Three charges, L = 1 with even parity: a lower bound from the local energy, built term by term

Particles 1, 2 and 3 move with masses 1, 1 and 1 and charges −1, −1 and 2, and their centre of mass is at rest. The distances of 1 and 2 from 3 are a and b, and from each other u. Throughout, ∇² stands for Σ∇ᵢ²/mᵢ and ∇f·∇g for Σ∇ᵢf·∇ᵢg/mᵢ, summed over the moving particles. E is the lowest level with orbital angular momentum 1 and even parity. In units with ħ = 1, in which the Coulomb energy of unit charges at unit distance is 1,
  H = −∇²/2 + V, with V = −2/a − 2/b + 1/u.
A large variational calculation gives E ≈ −0.359672 (computed), and the continuum for this symmetry starts at −0.25 (the symmetry rules out s orbitals). The task is to prove a lower bound without a basis set.

Use Hylleraas's coordinates s = a + b, t = a − b and u. Let p = ab, and let c = (a² + b² − u²)/(2ab) be the cosine of the angle at 3. So V = 1/u − 2s/p, and the configurations are |t| ≤ u ≤ s. The Cartesian coordinates x₁, y₁, x₂, y₂ are measured from 3. The lowest state with angular momentum 0 about the z axis is unique and has no nodes beyond those that its symmetry forces, so it is χ times a function of s, t and u that is even in t, where χ = x₁y₂ − y₁x₂. As ∇²χ = 0, ∇²(χf) = χΔf, where Δf = ∇²f + 2∇χ·∇f/χ. Then
  |∇s|² = 4 + 2c, |∇t|² = 4 − 2c, |∇u|² = 2, ∇s·∇t = 0, ∇s·∇u = s(1 − c)/u, ∇t·∇u = t(1 + c)/u, Δs = 8s/p, Δt = −8t/p, Δu = 8/u.

The local energy of φ = χ exp(−S) is
  W = Hφ/φ = V + ΔS/2 − |∇S|²/2.
For any state ψ of this form, integration by parts gives ⟨ψ|H − W|ψ⟩ = ∫|∇ψ − ψ∇φ/φ|²/2 ≥ 0, so E ≥ inf W (Barta's inequality). Here S must be finite inside the region. It may have cusps, but no kink across a surface, which would add a delta function to W. W is concave in the coefficients of S, so optimizing them is a convex problem with one constraint for each configuration, and only a few constraints are active. Adding a multiple of f to S changes W at the rate Δf/2 − ∇S·∇f. It can raise the best bound by at most its coefficient times the sum of these rates, weighted by the active constraints' Lagrange multipliers. Limits are for ε → 0⁺. Where W diverges, the constraint is that its leading coefficient is not negative, and the rates are those of that coefficient. The rates use the printed coefficients. Multipliers and optimized values are only computed. The multipliers add up to 1, apart from those where W diverges, and negligible ones are left out. “Proved” means that W ≥ the bound, with its denominators cleared, was verified rigorously for all configurations by Bernstein subdivision. Proved bounds are rounded down, and the gaps and their percentages come from the bounds and E as printed.

Start with S = αs + βu, for which
  W = (4β + 1)/u − 2α² − β² − αβs(1 − c)/u + 2(2α − 1)s/p − α²c.
With β = 0 and α = 0.5, E ≥ −0.75 is proved, which leaves a gap of 0.39 to the computed E.
At the optimum, the active constraints are:
  (1) s = 2/ε, t = 1/ε, u = 1/ε (both far away, in line on the same side of 3): W → −3α² − β², multiplier 1
  (2) s = 10 + ε, t = 10, u = 10 (particle 2 at 3, in line on the same side of 3): εW → 8α − 4, multiplier 0.37

Each new term comes from a scan of simple ones, with constants sized from the variational wave function. Every candidate in turn is added, with all the coefficients roughly optimized, and one is picked by how much of the gap it closes, with a penalty for a long Δf. The other candidates shown are sampled afterwards, favouring those that gain, but leaving out any that beat it or nearly tie. Pairs of the candidates shown are tried too, though some may be skipped. A pair is kept only if it looks clearly better than those tried that include the term picked and have no tiny coefficient. The search also tries dropping a term that it added earlier, or changing any constant in it. These tries are reported only when they are adopted.

Round 1. About 110 candidates are tried for a term γf, including these:
  f = ln(20 + u), Δf = 8/(u(20 + u)) − 2/(20 + u)².
  f = t²/s, Δf = 4(2 − c)/s + 4t²(2 + c)/s³ − 24t²/(sp).
  f = u²/(50 + s²), Δf = 20/(50 + s²) + 8s²(c − 1)/(50 + s²)² − 4u²(2 + c)/(50 + s²)² − 16s²u²/(p(50 + s²)²) + 16s²u²(2 + c)/(50 + s²)³.
  f = ln(5 + a) + ln(5 + b), Δf = 8/(a(5 + a)) − 2/(5 + a)² + 8/(b(5 + b)) − 2/(5 + b)².
  f = ln(200 + s² + t²), Δf = 8(2000 + 7s² + 7t² + 2u²)/(200 + s² + t²)².
  f = t⁴/s³, Δf = 24t²(2 − c)/s³ + 24t⁴(2 + c)/s⁵ − 56t⁴/(s³p).
With all the coefficients optimized again:
  f | rates at (1), (2) | weighted sum | best γ | bound
  ln(20 + u) | 0, 0 | 0 | no gain (meaning under about 1% of what is left to gain)
  t²/s | 0.75, −24 | −8.1 | −0.041 | −0.58
  u²/(50 + s²) | 0, −0.71 | −0.26 | no gain
  ln(5 + a) + ln(5 + b) | 0, 1.6 | 0.59 | 3.2 | −0.43
  ln(200 + s² + t²) | 0, 0 | 0 | no gain
  t⁴/s³ | 0.56, −56 | −20 | −0.0093 | −0.68
Keep ln(5 + a) + ln(5 + b), so that S = αs + βu + γ(ln(5 + a) + ln(5 + b)).
With γ = 3.3, β = 0.13 and α = 0.05, E ≥ −0.428 is proved, which leaves a gap of 0.068.
At the optimum, the active constraint is:
  (1) s = 11, t = 5.6, u = 7.7 (68° apart as seen from 3): multiplier 1

Round 2. About 100 candidates are tried for a term δf, including these:
  f = u²/(10 + u), Δf = 20/(10 + u) − 16u/(10 + u)² + 4u²/(10 + u)³.
  f = t²/(5 + s + u), Δf = 4(2 − c)/(5 + s + u) − 16t²/(p(5 + s + u)) − 4t²(3 + c)/(u(5 + s + u)²) − 8st²/(p(5 + s + u)²) + 4st²(1 − c)/(u(5 + s + u)³) + 4t²(3 + c)/(5 + s + u)³.
  f = 1/(20 + s + u), Δf = −8/(u(20 + s + u)²) − 8s/(p(20 + s + u)²) + 4(3 + c)/(20 + s + u)³ + 4s(1 − c)/(u(20 + s + u)³).
  f = t²/u, Δf = −4t²(2 + c)/u³ + 4(2 − c)/u − 16t²/(up).
  f = s², Δf = 8 + 16s²/p + 4c. It makes ε²W → −12δ² at s = 1/ε + 10, t = 0, u = 10, so δ = 0.
One more from the sample is left out, because its weighted sum of rates is unreliable.
With all the coefficients optimized again:
  f | rate at (1) | best δ | bound
  u²/(10 + u) | 0.039 | 0.20 | −0.421
  t²/(5 + s + u) | −0.26 | −0.14 | −0.397
  1/(20 + s + u) | 0.00014 | 130 | −0.410
  t²/u | −0.85 | −0.049 | −0.394
Keep t²/u, so that S = αs + βu + γ(ln(5 + a) + ln(5 + b)) + δt²/u.
With δ = −0.05, γ = 0.8, β = 0.09 and α = 0.31, E ≥ −0.395 is proved, which leaves a gap of 0.035.
At the optimum, the active constraints are:
  (1) s = 7.9, t = 0, u = 5.5 (88° apart as seen from 3): multiplier 0.77
  (2) s = 59.7, t = 53.2, u = 53.2 (in line on the same side of 3): multiplier 0.23
Constraint (1) lies on t = 0, where
  W = −2δ(s² − 2u²)/(s²u) + 8(2α − 1)/s + (4β + 4δ + 1)/u + 16γ/(s(5 + 0.5s)) − 2γ/(5 + 0.5s)² − 3(s² − u²)(α + γ/(5 + 0.5s))²/s² − (αu/s + β + γu/(s(5 + 0.5s)))².

Round 3. About 100 candidates are tried for a term ηf, including these:
  f = t²/(10 + s)³, Δf = 4(2 − c)/(10 + s)³ − 16t²/(p(10 + s)³) − 24st²/(p(10 + s)⁴) + 24t²(2 + c)/(10 + s)⁵.
  f = ln(200 + u²), Δf = 20/(200 + u²) − 8u²/(200 + u²)².
  f = t²/(30 + s), Δf = 4(2 − c)/(30 + s) − 16t²/(p(30 + s)) − 8st²/(p(30 + s)²) + 4t²(2 + c)/(30 + s)³.
  f = u³/s², Δf = 12u(2 + c)/s² + 12u³(2 + c)/s⁴ − 16u³/(s²p).
  f = u²/(5 + s)², Δf = 20/(5 + s)² + 8s(c − 1)/(5 + s)³ − 16su²/(p(5 + s)³) + 12u²(2 + c)/(5 + s)⁴.
  f = ln(100 + u²), Δf = 20/(100 + u²) − 8u²/(100 + u²)².
  f = u²/s, Δf = 4(4 + c)/s + 4u²(2 + c)/s³ − 8u²/(sp).
With all the coefficients optimized again:
  f | rates at (1), (2) | weighted sum | best η | bound
  t²/(10 + s)³ | 0.00069, 0.000024 | 0.00054 | 15 | −0.388
  ln(200 + u²) | 0.0060, 0.0022 | 0.0051 | 1.7 | −0.389
  t²/(30 + s) | 0.10, −1.0 | −0.15 | −0.022 | −0.392
  u³/s² | 0.34, 1.7 | 0.65 | 0.018 | −0.386
  u²/(5 + s)² | 0.0026, 0.024 | 0.0075 | 1.0 | −0.390
  ln(100 + u²) | 0.0075, 0.0022 | 0.0063 | 1.4 | −0.389
  u²/s | 0.11, 0.96 | 0.31 | 0.050 | −0.383
Keep u²/s, so that S = αs + βu + γ(ln(5 + a) + ln(5 + b)) + δt²/u + ηu²/s.
With η = 0.05, δ = −0.043, γ = 1, β = 0.01 and α = 0.315, E ≥ −0.384 is proved, which leaves a gap of 0.024.
At the optimum, the active constraints are:
  (1) s = 12.1, t = 4.8, u = 7.8 (67° apart as seen from 3): multiplier 0.87
  (2) s = 4.7, t = 0, u = 4.7 (in line on opposite sides of 3): multiplier 0.13
Constraint (2) lies on s = u, t = 0, where
  W = (16α + 4β + 6δ − 8η − 7)/u + 16γ/(u(5 + 0.5u)) − 2γ/(5 + 0.5u)² − (α + β + η + γ/(5 + 0.5u))².

Round 4. About 100 candidates are tried for a term ζf, including these:
  f = t²/(s + u), Δf = 4(s²u − 4st² − 19t²u + 2u³)/(u(s + u)(s² − t²)).
  f = t², Δf = 8 − 16t²/p − 4c. It makes ε²W → −4ζ² at s = 2/ε, t = 1/ε, u = 1/ε, so ζ = 0.
  f = t²/(50 + s²), Δf = 4(2 − c)/(50 + s²) − 16t²/(p(50 + s²)) − 4t²(2 + c)/(50 + s²)² − 16s²t²/(p(50 + s²)²) + 16s²t²(2 + c)/(50 + s²)³.
  f = u³/(5 + s)², Δf = 36u/(5 + s)² + 12su(c − 1)/(5 + s)³ − 16su³/(p(5 + s)³) + 12u³(2 + c)/(5 + s)⁴.
  f = ln(200 + u²).
  f = t²/(200 + s²), Δf = 4(2 − c)/(200 + s²) − 16t²/(p(200 + s²)) − 4t²(2 + c)/(200 + s²)² − 16s²t²/(p(200 + s²)²) + 16s²t²(2 + c)/(200 + s²)³.
With all the coefficients optimized again:
  f | rates at (1), (2) | weighted sum | best ζ | bound
  t²/(s + u) | −0.036, 0.64 | 0.052 | 0.028 | −0.3822
  t²/(50 + s²) | 0.0049, 0.083 | 0.015 | 0.15 | −0.3815
  u³/(5 + s)² | 0.26, −0.58 | 0.15 | 0.011 | −0.3820
  ln(200 + u²) | 0.0055, −0.000026 | 0.0048 | 1.8 | −0.3772
  t²/(200 + s²) | −0.0011, 0.027 | 0.0026 | 0.32 | −0.3826
Keep ln(200 + u²), so that S = αs + βu + γ(ln(5 + a) + ln(5 + b)) + δt²/u + ηu²/s + ζ ln(200 + u²).
With ζ = 2, η = 0.06, δ = −0.047, γ = 1.1, β = −0.127 and α = 0.311, E ≥ −0.3778 is proved, which leaves a gap of 0.018.
At the optimum, the active constraints are:
  (1) s = 17, t = 10.4, u = 13.2 (74° apart as seen from 3): multiplier 0.49
  (2) s = 9, t = 0, u = 4.9 (66° apart as seen from 3): multiplier 0.41
  (3) s = 4.3, t = 0, u = 4.3 (in line on opposite sides of 3): multiplier 0.06
  (4) s = 13.7, t = 9.5, u = 13.7 (in line on opposite sides of 3): multiplier 0.04

Round 5. About 90 candidates are tried for a term κf, including these:
  f = t²u/(30 + s)³, Δf = 4t²(3 + c)/(u(30 + s)³) + 4u(2 − c)/(30 + s)³ − 16t²u/(p(30 + s)³) + 6st²(c − 1)/(u(30 + s)⁴) − 24st²u/(p(30 + s)⁴) + 24t²u(2 + c)/(30 + s)⁵.
  f = t⁴/(5 + s)⁴, Δf = 24t²(2 − c)/(5 + s)⁴ − 32t⁴/(p(5 + s)⁴) − 32st⁴/(p(5 + s)⁵) + 40t⁴(2 + c)/(5 + s)⁶.
  f = t²u/s², Δf = 8t²(1 + c)/(s²u) + 4u(2 − c)/s² + 12t²u(2 + c)/s⁴ − 32t²u/(s²p).
  f = st²/(500 + s² + t²), Δf = 4s(2 − c)/(500 + s² + t²) − 8st²/(p(500 + s² + t²)) + 8st²(c − 8)/(500 + s² + t²)² − 16s³t²/(p(500 + s² + t²)²) + 16st⁴/(p(500 + s² + t²)²) + 16s³t²(2 + c)/(500 + s² + t²)³ + 16st⁴(2 − c)/(500 + s² + t²)³.
  f = 1/(20 + s + u).
  f = t²/(50 + s + u), Δf = 4(2 − c)/(50 + s + u) − 16t²/(p(50 + s + u)) − 4t²(3 + c)/(u(50 + s + u)²) − 8st²/(p(50 + s + u)²) + 4st²(1 − c)/(u(50 + s + u)³) + 4t²(3 + c)/(50 + s + u)³.
With all the coefficients optimized again:
  f | rates at (1), (2), (3), (4) | weighted sum | best κ | bound
  t²u/(30 + s)³ | −0.00098, 0.00026, 0.00064, −0.0039 | −0.00049 | −4.5 | −0.3759
  t⁴/(5 + s)⁴ | 0.0041, 0, 0, −0.012 | 0.0015 | no gain
  t²u/s² | −0.118, 0.193, 1.40, −2.27 | 0.015 | no gain
  st²/(500 + s² + t²) | −0.23, 0.049, 0.050, −0.15 | −0.096 | −0.18 | −0.3682
  1/(20 + s + u) | 0.000270, 0.000144, −0.00301, −0.000133 | 0.0000054 | no gain
  t²/(50 + s + u) | −0.12, 0.050, 0.10, −0.15 | −0.038 | −0.24 | −0.3716
Keep st²/(500 + s² + t²), so that S = αs + βu + γ(ln(5 + a) + ln(5 + b)) + δt²/u + ηu²/s + ζ ln(200 + u²) + κst²/(500 + s² + t²).
With κ = −0.18, ζ = 3, η = 0.047, δ = −0.021, γ = 1.03, β = −0.166 and α = 0.306, E ≥ −0.3685 is proved, which leaves a gap of 0.0088.
At the optimum, the active constraints are:
  (1) s = 12.7, t = 4.5, u = 8.8 (79° apart as seen from 3): multiplier 0.627
  (2) s = 8.5, t = 2.7, u = 4.7 (57° apart as seen from 3): multiplier 0.24
  (3) s = 10.4, t = 6.5, u = 10.4 (in line on opposite sides of 3): multiplier 0.11
  (4) s = 1.8/ε, t = 0.8/ε, u = 0.8/ε (both far away, in line on the same side of 3): multiplier 0.02
  (5) s = 1, t = 0, u = 1 (in line on opposite sides of 3): multiplier 0.003

Round 6. About 50 candidates are tried for a term νf, including these:
  f = u³/s².
  f = s². It makes ε²W → −12ν² at s = 1/ε + 10, t = 0, u = 10, so ν = 0.
  f = ln(2 + a) + ln(2 + b), Δf = 8/(a(2 + a)) − 2/(2 + a)² + 8/(b(2 + b)) − 2/(2 + b)².
  f = ln(100 + u²).
  f = t⁴/s³.
With all the coefficients optimized again:
  f | rates at (1), (2), (3), (4), (5) | weighted sum | best ν | bound
  u³/s² | 0.42, 0.99, −4.9, 0.64, −21 | −0.088 | −0.020 | −0.3671
  ln(2 + a) + ln(2 + b) | −0.065, −0.036, 0.27, 0, 5.8 | −0.0023 | no gain
  ln(100 + u²) | −0.0117, 0.0510, −0.0623, 0, 0.0826 | −0.0017 | −0.51 | −0.3679
  t⁴/s³ | 0.21, 0.18, −0.14, 0.40, 0 | 0.17 | 0.00093 | −0.3680
Keep u³/s², so that S = αs + βu + γ(ln(5 + a) + ln(5 + b)) + δt²/u + ηu²/s + ζ ln(200 + u²) + κst²/(500 + s² + t²) + νu³/s².
With ν = −0.02, κ = −0.18, ζ = 2.6, η = 0.1, δ = −0.02, γ = 1.07, β = −0.191 and α = 0.314, E ≥ −0.3675 is proved, which leaves a gap of 0.0078.
At the optimum, the active constraints are:
  (1) s = 11.4, t = 4.6, u = 8.2 (81° apart as seen from 3): multiplier 0.68
  (2) s = 10.3, t = 6, u = 9.8 (135° apart as seen from 3): multiplier 0.13
  (3) s = 9.3, t = 2.2, u = 4.6 (53° apart as seen from 3): multiplier 0.08
  (4) s = 8.6, t = 0, u = 3.6 (49° apart as seen from 3): multiplier 0.06
  (5) s = 1.5/ε, t = 0.5/ε, u = 0.5/ε (both far away, in line on the same side of 3): multiplier 0.05

Round 7. About 40 candidates are tried for a term τf, including these:
  f = t²/(200 + u²), Δf = 4(2 − c)/(200 + u²) − 16t²/(p(200 + u²)) − 4t²(7 + 2c)/(200 + u²)² + 16t²u²/(200 + u²)³.
  f = t²/(5 + s + u).
  f = u²/(20 + u), Δf = 20/(20 + u) − 16u/(20 + u)² + 4u²/(20 + u)³.
  f = t²/(5 + s), Δf = 4(2 − c)/(5 + s) − 16t²/(p(5 + s)) − 8st²/(p(5 + s)²) + 4t²(2 + c)/(5 + s)³.
With all the coefficients optimized again:
  f | rates at (1), (2), (3), (4), (5) | weighted sum | best τ | bound
  t²/(200 + u²) | −0.0031, −0.014, 0.0052, 0.013, 0 | −0.0027 | −0.23 | −0.3666
  t²/(5 + s + u) | −0.016, −0.24, 0.069, 0.16, 0.34 | −0.010 | −0.021 | −0.3670
  u²/(20 + u) | −0.0071, −0.24, 0.24, 0.29, 0.50 | 0.026 | 0.22 | −0.3647
  t²/(5 + s) | −0.0096, −0.50, 0.12, 0.20, 0.54 | −0.023 | −0.011 | −0.3670
Keep u²/(20 + u), so that S = αs + βu + γ(ln(5 + a) + ln(5 + b)) + δt²/u + ηu²/s + ζ ln(200 + u²) + κst²/(500 + s² + t²) + νu³/s² + τu²/(20 + u).
With τ = 0.22, ν = −0.032, κ = −0.2, ζ = 1, η = 0.123, δ = −0.02, γ = 0.952, β = −0.2137 and α = 0.3297, E ≥ −0.3649 is proved, which leaves a gap of 0.0052.

In all, S = 0.3297s − 0.2137u + 0.952(ln(5 + a) + ln(5 + b)) − 0.02t²/u + 0.123u²/s + ln(200 + u²) − 0.2st²/(500 + s² + t²) − 0.032u³/s² + 0.22u²/(20 + u)
gives E ≥ −0.3649. The gap is 1.3% of the first one, and 4.8% of the binding energy. Optimized, all the terms give −0.3647, and leaving out one that was added earlier would give:
  without ln(5 + a) + ln(5 + b): −0.457
  without t²/u: −0.3735
  without u²/s: −0.3700
  without ln(200 + u²): −0.3714
  without st²/(500 + s² + t²): −0.3750
  without u³/s²: −0.3677